A spin-5 Bose gas with collision energies 5, 4, 4, 0, 2, 6: bounds for all particle numbers

N bosons of spin f = 5 share one spatial mode, so each has 11 states. With n_F the number of pairs of total spin F = 0, 2, 4, 6, 8, 10,
H = 5 n₀ + 4 n₂ + 4 n₄ + 2 n₈ + 6 n₁₀.
Bound the ground-state energy E_N for every N, and the energy per pair e = lim 2E_N/N².

Bounds are rounded outwards (lower ones down, upper ones up), and the certificate's constant and x_F terms down. Gaps and percentages come from the printed numbers, and pair fractions are rounded to sum to 1.

The energy per pair is linear in the fractions x_F of pairs with each F, and any condensate bounds it from above. In one Zeeman state the x_F are squared Clebsch–Gordan coefficients, and the energies are about 6 for |5⟩, 4.105 for |4⟩, 3.013 for |3⟩, 3.616 for |2⟩, 3.730 for |1⟩ and 3.847 for |0⟩. The lowest has x = (0, 0, 0, 28/85, 24/95, 135/323). Among all superpositions of two Zeeman states, the following have the two lowest interior minima. The state √p |4⟩ + √(1 − p) |−3⟩ has at most (78/19) p² + (4866/1615) (1 − p)² + 3.6018 p(1 − p), which is at most 2.596 at p = 0.345. The state √p |5⟩ + √(1 − p) |−1⟩ has at most 6 p² + 3.7303 (1 − p)² + 2.0160 p(1 − p), which is at most 2.770 at p = 0.353. Varying all 11 amplitudes gives e ≤ 2.578, with x ≈ (0, 0.157, 0.002, 0.343, 0.262, 0.236).

For k = 1, …, 10, the rank-k multipole's square, N + 2 Σ R_k(F) n_F with the 6j symbol R_k(F) = 11{5 5 F; 5 5 k}, isn't negative. So G_k = Σ R_k(F) x_F ≥ −1/(N − 1), which tends to 0. Minimizing over the x_F under such conditions bounds e from below. Start from e ≥ 0 at x₆ = 1, and each time impose the violated one that gains most. Only the closest runners-up are named, and bounds come from the unrounded minima.
1. G₂ = (390 x₀ + 277 x₂ + 60 x₄ − 149 x₆ − 174 x₈ + 225 x₁₀)/390 is −0.382 there. Imposing G₂ ≥ 0 gives e ≥ 1.382, at x₀ = 149/539 and x₆ = 390/539. In its place, G₁ (which was −0.30) would give 1.200, G₅ (which was −0.38) would give 0.944 and G₆ (which was −0.096) would give 0.431.
2. G₁ = (−30 x₀ − 27 x₂ − 20 x₄ − 9 x₆ + 6 x₈ + 25 x₁₀)/30 is −38/77 there. Imposing G₁ ≥ 0 gives e ≥ 2.153, at x₀ = 5/77, x₆ = 75/119 and x₁₀ = 57/187. In its place, G₅ (which was −0.55) would give 1.927, G₉ (which was −0.19) would give 1.392 and G₇ (which was −0.010) would give 1.382.
3. G₅ = (−156 x₀ + 22 x₂ + 40 x₄ − 59 x₆ + 66 x₈ + 9 x₁₀)/156 is −2/7 there. Imposing G₅ ≥ 0 gives e ≥ 2.535, at x₂ ≈ 0.15385, x₆ ≈ 0.36471, x₈ ≈ 0.24210 and x₁₀ ≈ 0.23934.
4. G₆ = (13260 x₀ − 5066 x₂ + 2040 x₄ − 1271 x₆ + 4614 x₈ + 225 x₁₀)/13260 is −0.00543 there. Imposing G₆ ≥ 0 gives e ≥ 2.541, at x₀ ≈ 0.003, x₂ ≈ 0.152, x₆ ≈ 0.361, x₈ ≈ 0.246 and x₁₀ ≈ 0.238.
All 10 now hold. As Σ x_F = 1,
5 x₀ + 4 x₂ + 4 x₄ + 2 x₈ + 6 x₁₀ ≥ 2.541 + 3.991 G₂ + 1.267 G₁ + 1.397 G₅ + 1.132 G₆ + 1.1573 x₄,
so for every N, 2.541 N(N − 1) − 7.787 N ≤ 2E_N ≤ 2.578 N(N − 1). This certificate is rounded.

Unrounded, the best condensate has, for k ≤ 8, G₁ ≈ 0.0041, G₂ ≈ 0.00016, G₃ ≈ 0.049, G₄ ≈ 0.15, G₅ ≈ 0.017, G₆ ≈ 0.0027, G₇ ≈ 0.25, G₈ ≈ 0.062. With its energy rounded up to 2.578, the excess of 0.037 over 2.541 comes from the certificate's terms (multiplier times value in the unrounded state), led by 1.397·0.0173 for G₅ (65%), 1.267·0.00412 for G₁ (14%), 1.132·0.00267 for G₆ (8%) and 1.1573·0.00199 for x₄ (6%). The other 7% is rounding and smaller terms.

Any q of the bosons have at least the q-particle ground energy, so that energy per pair also bounds e. It can be taken for the plain H, or after subtracting the best multiples of the G_k.
q | levels | e ≥, plain | e ≥, with G_k | gap | time
2 | 6 | 0.000 | 2.541 | 4.8% | 1 ms
3 | 18 | 1.111 | 2.542 | 4.7% | 0.1 s
4 | 55 | 1.317 | 2.542 | 4.7% | 0.4 s
6 | 338 | 1.828 | 2.542 | 4.7% | 1 s
Gaps are shares of 221/66 − 2.578, the gain over the mean pair energy. So 2.542 ≤ e ≤ 2.578, with the lower bound from the row q = 3, whose own certificate isn't printed. With the energy capped at that upper bound, the linear program proves that the optimal condensate has x₀ ≤ 0.020 and a spin per boson, √(30 G₁), of at most 0.92.

At finite N, the bounds on E_N are:
N | ≥ (same certificate) | ≥ (linear program at this N) | ≤ (diagonalization) | ≤ (condensate)
5 | 5.9 | 7.9 | 17.5 | 25.8
6 | 14.7 | 17.0 | 27.5 | 38.7
8 | 40.0 | 43.0 | 58.5 | 72.2
9 | 56.4 | 59.8 | 76.8 | 92.9
12 | 120.9 | 125.4 | 148.6 | 170.2